Thermal correlation of the spin-½ anisotropic XY ferromagnet in a field on the kagome lattice with two types of bond at T = 10

The infinite kagome lattice has sites A, B and C in each cell (x,y). With a bare letter meaning cell 0, the bonds of type 1 are the translates of A–B, A–C and B–C; those of type 2 are the translates of A–B(−1,0), A–C(0,−1) and B–C(1,−1). Each site has Pauli matrices X, Y, Z, and H is the sum of −2 XᵢXⱼ − YᵢYⱼ over bonds of type 1, −XᵢXⱼ − (1/2) YᵢYⱼ over bonds of type 2 and −3 Zᵢ over sites. Bound ⟨X₁X₂⟩, where spin 1 is on A and spin 2 is on B, in any equilibrium state at temperature T = 10 that has all of H's symmetries.

Bounds are rounded outwards (lower ones down, upper ones up), unless marked "about". Gaps come from the printed numbers.

In equilibrium no local operator a can lower the free energy, which gives the energy–entropy balance ⟨a†[H,a]⟩/T ≥ ⟨a†a⟩ ln(⟨a†a⟩/⟨aa†⟩). The right side is convex, and so at least its tangent (1 + t)⟨a†a⟩ − c⟨aa†⟩ whenever c ≥ eᵗ.

Number the nearby sites 3 = C, 4 = B(−1,0), 5 = C(0,−1), 6 = A(1,0), 7 = C(1,−1). Then [H, X₁] = 2iZ₁Y₂ + 2iZ₁Y₃ + iZ₁Y₄ + iZ₁Y₅ − 6iY₁ and [H, Z₁] = 4iY₁X₂ − 2iX₁Y₂ + 4iY₁X₃ − 2iX₁Y₃ + 2iY₁X₄ − iX₁Y₄ + 2iY₁X₅ − iX₁Y₅, and so on. Symmetry, with complex conjugation, reduces the averages needed below to m₁ = ⟨X₁X₂⟩, m₂ = ⟨Y₁Y₂⟩, m₃ = ⟨Z₁Z₂⟩, m₄ = ⟨Y₁Y₄⟩, m₅ = ⟨Y₂Y₄⟩, m₆ = ⟨Y₂Y₅⟩, m₇ = ⟨X₁X₄⟩, m₈ = ⟨X₂X₄⟩, m₉ = ⟨X₂X₅⟩, m₁₀ = ⟨Z₁⟩ and m₁₁ = ⟨Z₁Z₄⟩. Each inequality is scaled to whole numbers.

For a lower bound:
The positive operator (1 + X₂X₃)(1 + X₁X₃) gives 1 + 3m₁ ≥ 0.
So m₁ ≥ −1/3.

For an upper bound:
a = X₂ − X₁ − iY₁Z₂ + iZ₁Y₂ has ⟨a†a⟩ = 4 − 4m₁ − 4m₂ − 4m₃, ⟨aa†⟩ = 4 − 4m₁ + 4m₂ + 4m₃ and ⟨a†[H,a]⟩ = −8 + 8m₁ + 8m₂ + 8m₃ + 8m₄ − 4m₅ − 4m₆ + 16m₇ − 8m₈ − 8m₉, and with t = −1/8, c = 23/26 gives −99 + 99m₁ + 1019m₂ + 1019m₃ + 104m₄ − 52m₅ − 52m₆ + 208m₇ − 104m₈ − 104m₉ ≥ 0.
a = Z₂ + iX₁Y₂ − iY₁X₂ − Z₁ has ⟨a†a⟩ = 4 + 4m₁ + 4m₂ − 4m₃, ⟨aa†⟩ = 4 − 4m₁ − 4m₂ − 4m₃ and ⟨a†[H,a]⟩ = 24 + 56m₁ + 40m₂ − 24m₃ + 8m₄ + 4m₅ + 4m₆ + 16m₇ + 8m₈ + 8m₉, and with t = 3/2, c = 9/2 gives 26 − 56m₁ − 60m₂ − 26m₃ + 2m₄ + m₅ + m₆ + 4m₇ + 2m₈ + 2m₉ ≥ 0.
a = Z₂ + iX₁Y₂ + iY₁X₂ + Z₁ has ⟨a†a⟩ = 4 + 4m₁ − 4m₂ + 4m₃, ⟨aa†⟩ = 4 − 4m₁ + 4m₂ + 4m₃ and ⟨a†[H,a]⟩ = 8 + 40m₁ − 8m₂ + 8m₃ + 8m₄ − 4m₅ − 4m₆ + 16m₇ + 8m₈ + 8m₉ + 48m₁₀, and with t = 3/2, c = 9/2 gives 22 − 60m₁ + 68m₂ + 22m₃ + 2m₄ − m₅ − m₆ + 4m₇ + 2m₈ + 2m₉ + 12m₁₀ ≥ 0.
The positive operator (1 − X₁X₄)(1 − Y₁Y₄) gives 1 − m₄ − m₇ − m₁₁ ≥ 0.
The positive operator (1 − Z₄)(1 − Z₁) gives 1 − 2m₁₀ + m₁₁ ≥ 0.
Added with weights 1, 97, 71, 428, 428, these make 4841 − 9593m₁ + 27m₂ + 59m₃ + 12m₄ − 26m₅ − 26m₆ + 452m₇ + 232m₈ + 232m₉ − 4m₁₀ ≥ 0. As no m exceeds 1 in size, m₁ ≤ 5911/9593, about 0.616.

Imposing this for every a on k connected sites, at 12 equally spaced t up to ±1.1, with stationarity and positive density matrices on k + 1 sites, is a semidefinite program. Gaps are relative to the last interval's midpoint, 0.235.
k | shapes of k sites | unknown averages | m₁ ≥ | m₁ ≤ | gap | time
1 | 1 | 7 | −0.668 | 1.000 | 710% | 0.1 s
2 | 2 | 33 | 0.061 | 0.427 | 156% | 0.4 s
3 | 4 | 262 | 0.158 | 0.312 | 66% | 11 s

At k = 3, the range is [−0.334, 0.833] without the balance inequalities, [0.149, 0.762] with only the negative t, [0.123, 0.315] with only the positive t, and [0.153, 0.322] with four t up to ±0.9. Leaving out stationarity gives [0.143, 0.325]. At other temperatures, with the t spaced to suit, it is [0.049, 0.057] at T = 40, [0.093, 0.129] at T = 20, [0.206, 0.630] at T = 5 and [0.225, 0.793] at T = 5/2.